Is there a gap in a qutrit chain with the move 02 ↔ 11?

Each site of an infinite chain has the states |0⟩, |1⟩, |2⟩, and H = Σhᵢ, where hᵢ acts on 2 consecutive sites as P₁ + 2P₂, with orthogonal projectors on
P₁: 2|02⟩ − 3|11⟩
P₂: |20⟩
Bound Δ, the infimum of the positive spectrum over all finite defects and domain walls between zero-energy states.

All bounds are rounded outwards (lower ones down, upper ones up). The percentage width comes from the printed bounds.

The moves conserve the count N(1) + 2N(2). Up to period 3, the repeating patterns on which no term acts are 0, 2, 01, 12, 001 and 122.

Upper bounds. H maps a finite defect in such patterns only to other shapes and positions of it, and any positive level among these is at least Δ. A search of thousands of defects for low levels gave these examples:
- …000 222… and …000 11 222… form a closed class, which stays in place. On it 13H = [[4,−6], [−6,9]]. Here there is 1 zero mode, and the next level is 1.
- …000 2 000… and …000 11 000… form a closed class, which stays in place. On it 13H = [[30,−6], [−6,9]]. Here the lowest level is (39 − 3√65)/26 ≤ 0.5698.
- …000 21 000…, …000 111 000… and …000 102 000… form a closed class, which stays in place. On it 13H = [[4,−6,0], [−6,18,−6], [0,−6,30]]. Here the lowest level is at most 0.124465, a root of 169x³ − 676x² + 660x − 72.

On 3 sites, h₁+h₂ splits the strings on which it acts into connected classes:
002 011 (and 1 more with this spectrum): [[4,−6], [−6,9]]/13, eigenvalues 0, 1
020 110 (and 1 more with this spectrum): [[30,−6], [−6,9]]/13, characteristic polynomial 13x² − 39x + 18, eigenvalues (39 − 3√65)/26, (39 + 3√65)/26
021 102 111: [[4,0,−6], [0,4,−6], [−6,−6,18]]/13, eigenvalues 0, 4/13, 22/13
120 (and 3 more with this spectrum): 2

Lower bounds. Let εₘ be the least nonzero level of m consecutive terms with open ends. Terms more than 1 apart commute, so their products are ≥ 0, and ‖h‖ ≤ 2. Squaring the block and adding its translates, as Knabe did, then gives Δ ≥ (mεₘ − 2)/(m − 1), which no length below makes positive. More flexibly, a semidefinite program makes Σᵢⱼhᵢhⱼ/(m − |i − j|) − γΣhᵢ/m + Y⊗1 − 1⊗Y ≥ 0 on the block, where Y acts on the excited states of m − 1 terms, within each class of strings that they connect. Over all translates Y cancels and only distant products are missing, so H² ≥ γH and Δ ≥ γ.
m | largest matrix | εₘ ≥ | in the class of | unknowns in Y | γ | seconds
2 | 3 | 4/13 | 021 | 2 | fails (≈ −0.38) | 0.01
3 | 5 | 0.1244 | 0210 | 15 | fails (≈ −0.27) | 0.02
4 | 8 | 0.1244 | 00210 | 77 | 0.0989 | 0.2
5 | 13 | 0.1244 | 000210 | 320 | 0.124464 | 0.8
6 | 21 | 0.1244 | 0000210 | – | not run | 0.2
7 | 34 | 0.1244 | 00000210 | – | not run | 0.5

What mattered at m = 5. Each version of that inequality is limited by a worst block state (uncertified), whose products at distance 0, 1, … add up to about the best γ, in units of its energy. With Y = 0 it has 11, 26, 26, 26, 11% of its energy on successive terms (averaged over degenerate states), whereas Y forces equal shares.
version | % of its energy in the leading parts of h | products by distance | γ
Y = 0 | P₁: 88, P₂: 12 | 1.118, −1.239, ≈0, ≈0, ≈0 | none
no products beyond distance 1 | P₁: 87, P₂: 13 | 1.134, −1.413 | none
full | P₁: 90, P₂: 10 | 1.097, −0.973, ≈0, ≈0, ≈0 | 0.124464

So 0.124464 ≤ Δ ≤ 0.124465, a width of under 0.001% of the upper bound.